# What squares of pair operators can't prove: two Cl–O σ bonds and two lone pairs of dichlorine monoxide with its Cl1–O and O–Cl3 bonds stretched to 1.90 Å

Dichlorine monoxide (Cl₂O, SMILES ClOCl, with its heavy atoms numbered from the left), with its Cl1–O and O–Cl3 bonds stretched from 1.69 to 1.90 Å. It lies in the yz plane. We keep 8 electrons in 6 delocalized RHF/6-31G orbitals, named by their main parts, and freeze the other 34. Filled in the mean field: 1 = σ(Cl1–O) + σ(O–Cl3), 2 = σ(Cl1–O) − σ(O–Cl3), 3 = px(Cl1), 4 = p(Cl1). Empty: 5 = σ*(Cl1–O) − σ*(O–Cl3), 6 = σ*(Cl1–O) + σ*(O–Cl3). Only the repulsion integrals that round to at least 20 millihartree in size are kept, and the mean field of the others is included in h.

H = Σ h_pq E_pq + ½ Σ (pq|rs) (E_pq E_rs − δ_qr E_ps), where E_pq = a†_p↑ a_q↑ + a†_p↓ a_q↓. It is defined by these rounded integrals, in units of 10 millihartree, with h_pq = h_qp and (pq|rs) = (qp|rs) = (rs|pq). Any others are zero.
h11 = −340, h22 = −322, h33 = −316, h44 = −312, h55 = −279, h66 = −280, h12 = −27, h14 = −11, h15 = 25, h16 = −22, h24 = 9, h25 = −31, h26 = 20, h45 = −11, h46 = 7, h56 = −36
(11|11) = 56, (11|22) = 47, (11|33) = 30, (11|44) = 30, (11|55) = 47, (11|66) = 47, (22|22) = 47, (22|33) = 31, (22|44) = 31, (22|55) = 41, (22|66) = 46, (33|33) = 54, (33|44) = 47, (33|55) = 30, (33|66) = 30, (44|44) = 51, (44|55) = 31, (44|66) = 30, (55|55) = 42, (55|66) = 42, (66|66) = 48
(12|12) = 7, (14|14) = 2, (15|15) = 14, (16|16) = 4, (24|24) = 2, (25|25) = 6, (26|26) = 15, (34|34) = 3, (45|45) = 2, (56|56) = 8
(11|14) = −2, (11|15) = −15, (11|24) = 3, (11|26) = −11, (22|15) = −9, (22|26) = −11, (22|46) = −2, (33|12) = 7, (33|14) = 3, (33|15) = 3, (33|16) = 6, (33|24) = −4, (33|25) = 8, (33|26) = 4, (33|45) = 3, (33|46) = −2, (33|56) = 9, (44|12) = 6, (44|14) = 4, (44|15) = 3, (44|16) = 5, (44|24) = −4, (44|25) = 7, (44|26) = 4, (44|45) = 3, (44|46) = −2, (44|56) = 8, (55|15) = −9, (55|24) = 2, (55|26) = −7, (66|14) = −2, (66|15) = −10, (66|24) = 2, (66|26) = −12
(12|14) = 2, (12|16) = 2, (12|24) = −2, (12|25) = 4, (12|56) = 6, (14|25) = 2, (14|56) = 2, (15|26) = 12, (15|46) = 2, (16|25) = 4, (16|56) = 3, (24|25) = −2, (24|26) = −2, (24|56) = −3, (25|56) = 5, (26|46) = 2, (45|56) = 2

Proved bounds are rounded outwards, and gaps and percentages come from the printed numbers. Means, estimates and other approximate numbers below are rounded one at a time, so a list of them can miss its exact total in the last digit, and one that shows as zero may just be small.

A lower bound L on the lowest energy E of 8 electrons is proved by writing H − L as a sum of squares |A|² = A†A, plus terms that vanish for 8 electrons. Suppose that each A is a linear combination of annihilators and products of two annihilators, or is the adjoint of one. These are the D and Q conditions on the two-electron density matrix. How high can L be? It can't exceed the mean of H under any linear rule for taking means that gives 1 the mean 1, those vanishing terms the mean 0, and each such square a nonnegative mean, even if no state has those means. The aim is to build such a rule by hand, with as low an energy as possible, and then to find a square of another type that rules it out.

## How pairs couple

The mean-field determinant Φ = |222200⟩ has the energy −2·340 − 2·322 − 2·316 − 2·312 + 56 + 47 + 54 + 51 + 4·47 + 4·30 + 4·30 + 4·31 + 4·31 + 4·47 − 2·7 − 2·2 − 2·2 − 2·3 = −1536. Let P_pp = a_p↓ a_p↑ and P_pq = a_q↓ a_p↑ + a_p↓ a_q↑ remove singlet pairs, and let R_pq = (√2 a_q↑ a_p↑, a_q↓ a_p↑ + a_q↑ a_p↓, √2 a_q↓ a_p↓) remove a triplet pair. Write P12 for P_pq with p = 1 and q = 2, and so on. Each of these operators with p ≠ q is √2 times a normalized one.

H moves a normalized pair from the filled orbitals i, j to the empty orbitals a, b with the amplitude (ia|jb) + (ib|ja) for a singlet and (ia|jb) − (ib|ja) for a triplet, except that each doubly occupied orbital brings a factor 1/√2. Where that factor occurs once, we use 0.7, which keeps the numbers rational and just shrinks that excitation by 1%.

| singlet from | to 55 | to 56 | to 66 |
| --- | --- | --- | --- |
| 11 | 14 | 0 | 4 |
| 12 | 0 | 16 | 0 |
| 13 | 0 | 0 | 0 |
| 14 | 0 | 2 | 0 |
| 22 | 6 | 0 | 15 |
| 23 | 0 | 0 | 0 |
| 24 | 0 | 0 | 2.8 |
| 33 | 0 | 0 | 0 |
| 34 | 0 | 0 | 0 |
| 44 | 2 | 0 | 0 |

| triplet from | to 56 |
| --- | --- |
| 12 | 8 |
| 13 | 0 |
| 14 | 2 |
| 23 | 0 |
| 24 | 0 |
| 34 | 0 |

## A density matrix that no state has

In a real state, each excitation with the amplitude t has to be paid for with a probability t² of being excited. But pair operators can't tell whether several excitations share the same probability. Choose some filled orbitals and as many empty ones, and let Ω be Φ with all the electrons of the first moved into the second. Match the pairs in the first set one-to-one with those in the second, singlets with singlets and triplets with triplets, and let χ be the sum of those pair excitations of Φ, each with the sign that lowers the energy. Then take means with
ρ = (|Φ⟩⟨Φ| + t |χ⟩⟨Φ| + t |Φ⟩⟨χ| + t² |Ω⟩⟨Ω|)/(1 + t²).
With two or more orbitals in each set, this isn't a positive operator. But if A removes two electrons, with the vectors of coefficients x on the chosen filled pairs and y on the chosen empty ones, then |AΦ| ≥ |x|, |AΩ| ≥ |y| and |⟨Aχ|AΦ⟩| ≤ |x||y|. So the mean of |A|² is at least (|x| − t|y|)²/(1 + t²) ≥ 0. The same holds if A adds two, with x and y exchanged, and operators that add or remove one electron don't see χ at all. With v = −⟨χ|H|Φ⟩, which is the sum of the sizes of the matched amplitudes with each triplet counted three times, and Δ for the energy of Ω above Φ, the mean of H lies (2tv − t²Δ)/(1 + t²) below that in Φ. The best t makes this √(Δ²/4 + v²) − Δ/2. Of the choices that empty just one orbital, the table has only the main ones.

| emptied | filled | v for the best matching | Δ | lowering |
| --- | --- | --- | --- | --- |
| 1 | 5 | 14 | 90 | 2.13 |
| 2 | 6 | 15 | 87 | 2.51 |
| 12 | 56 | 14 + 16 + 15 + 3·8 = 69 | 171 | 24.37 |
| 13 | 56 | 14 | 156 | 1.25 |
| 14 | 56 | 14 + 2 + 3·2 = 22 | 155 | 3.06 |
| 23 | 56 | 15 | 159 | 1.40 |
| 24 | 56 | 15 + 2 = 17 | 158 | 1.81 |
| 34 | 56 | 2 | 259 | 0.02 |

The best choice has Ω = |002222⟩ and
χ = (−P55†P11 − 0.5 P56†P12 − P66†P22 − 0.5 R56†·R12) Φ.
The best t is the unrounded lowering divided by v, so take t = 0.35. The mean of H is then −1536 − 27.3525/1.1225 ≤ −1560.36, and no proof from these squares can give a higher L.

For comparison, diagonalizing gives E ≈ −1544.64, and solving the semidefinite program shows that the best such proof gives L ≈ −1569.02 (both computed, not proved). So the true correlation energy is about 8.64, these squares allow 33.02, and ρ accounts for 64% of the difference.

## Looking for a square that it makes negative

The flaw in ρ is that one rare event, Ω, supports many excitations at once. An operator that undoes one electron's excitation can see that, because it meets every pair excitation that this electron is part of. So try squares of A + Σ c B, where A is E_ia, or the spin vector S_ia = ½ a_i† σ a_a with σ the Pauli matrices, and each B is an excitation E_bj or S_bj. Here i and j are among the orbitals that Ω empties, and a and b among those that it fills. Leaving out the factor 1/(1 + t²), the mean of |E_ia|² is 2t², from Ω, that of |E_bj|² is 2, from Φ, and that of E_ia†E_bj is t m, where m = ⟨χ|E_ai E_bj|Φ⟩. Different B have no cross terms. The best coefficients are therefore c = −t m/2, and leave (2 − Σ m²/2) t². For spin vectors, with m = ⟨χ|S_ai·S_bj|Φ⟩, each 2 becomes 1.5.

| A | m | lowest mean, divided by t² |
| --- | --- | --- |
| E15 | −2 with E51, −4 with E62 | −8.00 |
| E26 | −4 with E51, −2 with E62 | −8.00 |

The lowest mean is exactly zero for the other choices of A, which are E16, E25, S15, S16, S25 and S26.

So ρ fails the G condition. Take the square |E15 + 0.35 E51 + 0.7 E62|². Its values in Φ, between Φ and χ, and in Ω are 1.225, −3.5 and 2, so its mean is
(1.225 − 7 t + 2 t²)/(1 + t²) ≈ −0.87.
A square can't have a negative mean in any state, so no state, pure or mixed, has the one- and two-electron density matrices of ρ.

## What such squares add to the proof

A square can raise L only if it is negative under every rule that reaches L, and it stays useful in a tight proof only if it is nearly zero in the true ground state. These can pull apart, so beside each of the most negative ones, up to five in all, try the same operators with the coefficients that make it smallest in the ground state. The last column is the rise in the best L when that one square is allowed too (computed, not proved).

| operator to square | mean with ρ | mean in the ground state | rise in L |
| --- | --- | --- | --- |
| E15 + 0.35 E51 + 0.7 E62 | −0.873 | 0.728 | 0.00 |
| E15 + 0.13 E51 + 0.14 E62 | −0.228 | 0.007 | 0.00 |
| E26 + 0.7 E51 + 0.35 E62 | −0.873 | 0.720 | 0.09 |
| E26 + 0.14 E51 + 0.14 E62 | −0.236 | 0.006 | 0.05 |

## Result

It is proved that squares of pair operators alone can't give a bound above −1560.36 for this Hamiltonian, which is about 157 millihartree below the computed E. With all the squares in the last table they would give about −1568.93, and with every square of a one-electron operator (the full G condition) about −1545.22.